Testing second-order perturbation theory for a hindered plane rotor

(a) A plane rotor has H = −d²/dθ² + V with V = −6 cos θ + (1/2) cos 3θ, on 2π-periodic functions and in units of its rotational constant. E₀ is its lowest energy among states odd in θ. Let C be the energy through second order in P = V. First order is too high and the second-order term is negative, which suggests E₀ ≥ C. Prove or refute this.
(b) As in (a), with V = −6 cos θ + cos 3θ.

Bounds are rounded outwards (lower ones down, upper ones up). Gaps and percentages come from the rounded numbers as printed.

(a) Writing ψ = f(θ) sin θ turns H into −∇² + V on f, where ∇²f = f″ + 2f′ cot θ, with weight sin²θ, and V gains the constant 1. With c = cos θ ∈ [−1, 1] and the constant 1 included, V = 2c³ − 15c/2 + 1.

Without P = 2c³ − 15c/2 the state is φ = 1, at energy 1. Averaging over the normalized measure, ⟨cⁿ⁺²⟩/⟨cⁿ⟩ = (n + 1)/(n + 4) and odd moments vanish, so ⟨c²⟩ = 1/4, ⟨c⁴⟩ = 1/8 and ⟨c⁶⟩ = 5/64. Then the first order is ⟨2c³ − 15c/2⟩ = 0. The correction gφ solves −∇²g = 15c/2 − 2c³, and matching powers gives g = 67c/30 − 2c³/15. The second order is
  ⟨gP⟩ = ⟨−4c⁶/15 + 82c⁴/15 − 67c²/4⟩ = −1/48 + 41/60 − 67/16 = −141/40
so C = 1 − 141/40 = −101/40 = −2.525.

For real W(θ), integrating ‖f′ + Wf‖² by parts gives H = A†A + U, with A = d/dθ + W and U = V + div W − W², where div W = W′ + 2W cot θ. As A†A ≥ 0, E₀ ≥ inf U, and a number lies under U if the difference can be written with no negative term. With W = a sin θ, U = 2c³ + a²c² + (3a − 15/2)c + 1 − a², and inf U is largest near a = 1.26. For W = sin θ,
  div W = 3c and W² = 1 − c²
  U = 2c³ + c² − 9c/2
  U + 2 = 2c³ + c² − 9c/2 + 2 = (c − 3/4)²(2c + 23/8) + (9/8)(c − 7/12)² ≥ 0
so E₀ ≥ −2. That exceeds C, so the claim is true here.

Upper bound. The mean energy of any trial state is at least E₀. Take f = 1 + c, so that f′ = −sin θ. Averaging over the normalized measure, ⟨cⁿ⁺²⟩/⟨cⁿ⟩ = (n + 1)/(n + 4) and odd moments vanish, so ⟨c²⟩ = 1/4 and ⟨c⁴⟩ = 1/8. Then
  norm = ⟨c² + 2c + 1⟩ = 1/4 + 1 = 5/4
  kinetic = ⟨−c² + 1⟩ = −1/4 + 1 = 3/4
  potential = ⟨2c⁵ + 4c⁴ − 11c³/2 − 14c² − 11c/2 + 1⟩ = 1/2 − 7/2 + 1 = −2
and E₀ ≤ (3/4 − 2)/(5/4) = −1.

A more flexible state does better. Take f = 1 + 7c/4 + c², so that f′ = (−2c − 7/4) sin θ. With ⟨c⁶⟩ = 5/64 as well,
  norm = ⟨c⁴ + 7c³/2 + 81c²/16 + 7c/2 + 1⟩ = 1/8 + 81/64 + 1 = 153/64
  kinetic = ⟨−4c⁴ − 7c³ + 15c²/16 + 7c + 49/16⟩ = −1/2 + 15/64 + 49/16 = 179/64
  potential = ⟨2c⁷ + 7c⁶ + 21c⁵/8 − 73c⁴/4 − 1039c³/32 − 339c²/16 − 4c + 1⟩ = 35/64 − 73/32 − 339/64 + 1 = −193/32
and E₀ ≤ (179/64 − 193/32)/(153/64) = −23/17 < −1.3529.

So −2.0000 ≤ E₀ ≤ −1.3529, a gap of 16% of the height above the bottom of the well (4.14). Numerically (uncertified) E₀ ≈ −1.36075. On the same scale the lower bound misses it by 15%, and the upper bounds −1.0000 and −1.3529 by 8.7% and 0.19%. C = −2.525 lies below the numerical E₀ by 28% of that scale.

(b) With c = cos θ ∈ [−1, 1] and the constant 1 included, V = 4c³ − 9c + 1.

Without P = 4c³ − 9c the state is φ = 1, at energy 1. Averaging over the normalized measure, ⟨cⁿ⁺²⟩/⟨cⁿ⟩ = (n + 1)/(n + 4) and odd moments vanish, so ⟨c²⟩ = 1/4, ⟨c⁴⟩ = 1/8 and ⟨c⁶⟩ = 5/64. Then the first order is ⟨4c³ − 9c⟩ = 0. The correction gφ solves −∇²g = 9c − 4c³, and matching powers gives g = 37c/15 − 4c³/15. The second order is
  ⟨gP⟩ = ⟨−16c⁶/15 + 184c⁴/15 − 111c²/5⟩ = −1/12 + 23/15 − 111/20 = −41/10
so C = 1 − 41/10 = −31/10 = −3.1.

With W = a sin θ, U = 4c³ + a²c² + (3a − 9)c + 1 − a², and inf U is largest near a = 1.21. For W = sin θ,
  div W = 3c and W² = 1 − c²
  U = 4c³ + c² − 6c
  U + 5/2 = 4c³ + c² − 6c + 5/2 = (c − 5/8)²(4c + 6) + (5/32 − c/16) ≥ 0
so E₀ ≥ −5/2 = −2.5. That exceeds C, so the claim is true here.

Upper bound. Take f = 1 + c, so that f′ = −sin θ. Averaging over the normalized measure, ⟨cⁿ⁺²⟩/⟨cⁿ⟩ = (n + 1)/(n + 4) and odd moments vanish, so ⟨c²⟩ = 1/4 and ⟨c⁴⟩ = 1/8. Then
  norm = ⟨c² + 2c + 1⟩ = 1/4 + 1 = 5/4
  kinetic = ⟨−c² + 1⟩ = −1/4 + 1 = 3/4
  potential = ⟨4c⁵ + 8c⁴ − 5c³ − 17c² − 7c + 1⟩ = 1 − 17/4 + 1 = −9/4
and E₀ ≤ (3/4 − 9/4)/(5/4) = −6/5 = −1.2.

A more flexible state does better. Take f = 1 + 2c + 5c²/4, so that f′ = (−5c/2 − 2) sin θ. With ⟨c⁶⟩ = 5/64 as well,
  norm = ⟨25c⁴/16 + 5c³ + 13c²/2 + 4c + 1⟩ = 25/128 + 13/8 + 1 = 361/128
  kinetic = ⟨−25c⁴/4 − 10c³ + 9c²/4 + 10c + 4⟩ = −25/32 + 9/16 + 4 = 121/32
  potential = ⟨25c⁷/4 + 20c⁶ + 191c⁵/16 − 439c⁴/16 − 99c³/2 − 59c²/2 − 5c + 1⟩ = 25/16 − 439/128 − 59/8 + 1 = −1055/128
and E₀ ≤ (121/32 − 1055/128)/(361/128) = −571/361 < −1.581.

So −2.500 ≤ E₀ ≤ −1.581, a gap of 25% of the height above the bottom of the well (3.61). Numerically (uncertified) E₀ ≈ −1.5903. On the same scale the lower bound misses it by 25%, and the upper bounds −1.200 and −1.581 by 11% and 0.26%. C = −3.1 lies below the numerical E₀ by 42% of that scale.